Magnetization steps of spins 1 on a closed ladder of 5 rungs with crossed diagonals

All 10 sites have spin s = 1. H = Σ J Sᵢ·Sⱼ over 25 bonds:
J = 2 on 1–6, 2–7, 3–8, 4–9, 5–10
J = 1 on the path 1–2–…–10, 1–5, 1–7, 1–10, 2–6, 2–8, 3–7, 3–9, 4–8, 4–10, 5–9, 6–10
Bound the lowest energy E(S) of each total spin. With M the total Sᶻ, which M are provably the ground state's in H − hM?

Bounds on E(S) are rounded outwards (lower ones down, upper ones up). Gaps, steps and percentages come from the printed numbers.

The polarized state has E(10) = 20×1 + 5×2 = 30. A magnon Σ uᵢS⁻ᵢ lowers this by ε if εuᵢ = Σⱼ J sⱼ(uᵢ − uⱼ). Here Σⱼ J sⱼ is 6 on every site, which leads to ε(ε − 8)⁵(ε² − 10ε + 20)² = 0. The largest ε is 8 (5-fold). With each spin split into 2s spins 1/2, magnons are bosons whose hard cores and SᶻSᶻ repulsion (J > 0) only raise the energy, so E(10 − k) ≥ 30 − 8k, and ε is the saturation field. A mode with this ε has u = 1 on {1} and −1 on {6}, and 0 elsewhere. Another lives on {3,8}. No bond joins these sets, so the bound is attained for k ≤ 2, and M jumps by at least 2 at h = 8.

For S = 5, split H − 4M into solvable pieces, whose minima add up to a lower bound. S(A) sums the spins on the sites A. M′ is a piece's own M:
  0.5 S(1,2,6,7)² − 2M′ is least at spin 1: 0.5×2 − 2×1 = −1; likewise S(1,5,6,10)², S(2,3,7,8)², S(3,4,8,9)² and S(4,5,9,10)²
Bonds in several pieces get their full J: 2×1 = 2 on 1–6 (and bonds equivalent by symmetry). The pieces' fields total 2×2 = 4 on every site. Subtract the squares' s(s+1) terms, 20. The sum is −5×1 − 20 = −25, so at M = S, E(S) ≥ −25 + 4S.

A moment bound minimizes ⟨H⟩ requiring only ⟨O†O⟩ ≥ 0 for spin polynomials O of a given degree (at degree 3, scalars and vectors on connected sites), and that S² acts as S(S+1) in the moments used. From degree 2 it also uses two facts about a sector's lowest state: ⟨[H, Sᵢ·Sⱼ×Sₖ]⟩ = 0, and ⟨[O, [H, O]]⟩ ≥ 0 for O = Σ c Sᵢ·Sⱼ. At S = 5 the sizes are 3 (<0.1 s), 29 (<0.1 s) and 136 (0.1 s) moments. Certified bounds on E(S), with the pieces retuned for each S:
S | multiplets | magnons ≥ | pieces ≥ | degree 1 ≥ | degree 2 ≥ | degree 3 ≥ | trial ≤
9 | 9 | 22.000 | 22.000 | 15.999 | 21.399 | 21.885 | 22.000
8 | 45 | 14.000 | 14.000 | 8.799 | 13.599 | 13.938 | 14.000
7 | 155 | 6.000 | 7.000 | 2.399 | 6.599 | 6.856 | 7.001
6 | 405 | −2.000 | 1.000 | −3.201 | 0.399 | 0.631 | 1.001
5 | 837 | −10.000 | −5.000 | −8.001 | −5.001 | −5.001 | −4.999
4 | 1398 | −18.000 | −9.000 | −12.001 | −9.601 | −9.361 | −8.999
3 | 1890 | −26.000 | −13.000 | −15.201 | −13.401 | −13.143 | −12.999
2 | 2025 | −34.000 | −16.000 | −17.601 | −16.401 | −16.079 | −15.999
1 | 1585 | −42.000 | −18.000 | −19.201 | −18.594 | −18.210 | −17.999
0 | 603 | −50.000 | −20.000 | −20.001 | −20.001 | −20.001 | −19.999

Relative to the spectrum's width, about 30 + 19.999 = 49.999, the worst gaps to the trial energies are 60% for magnons (at S = 0), mere rounding for pieces, 12% for degree 1 (at S = 9), 1.2% for degree 2 (at S = 4) and 0.74% for degree 3 (at S = 6).

M = S is lowest wherever its trial energy − hS is below the lower bound − hS′ of every other spin S′. That proves these steps below saturation:
  M = 0 between h = 0 and −18 + 19.999 = 1.999
  M = 2 between h = −15.999 + 18 = 2.001 and −13 + 15.999 = 2.999
  M = 3 between h = −12.999 + 16 = 3.001 and −9 + 12.999 = 3.999
  M = 5 between h = −4.999 + 9 = 4.001 and 1 + 4.999 = 5.999
  M = 7 between h = 7.001 − 1 = 6.001 and 14 − 7.001 = 6.999
  M = 8 between h = 14 − 7 = 7 and 22 − 14 = 8
The widest of these, at M = 0, spans 25% of the saturation field. The table leaves M = 1, 4 and 6 undecided.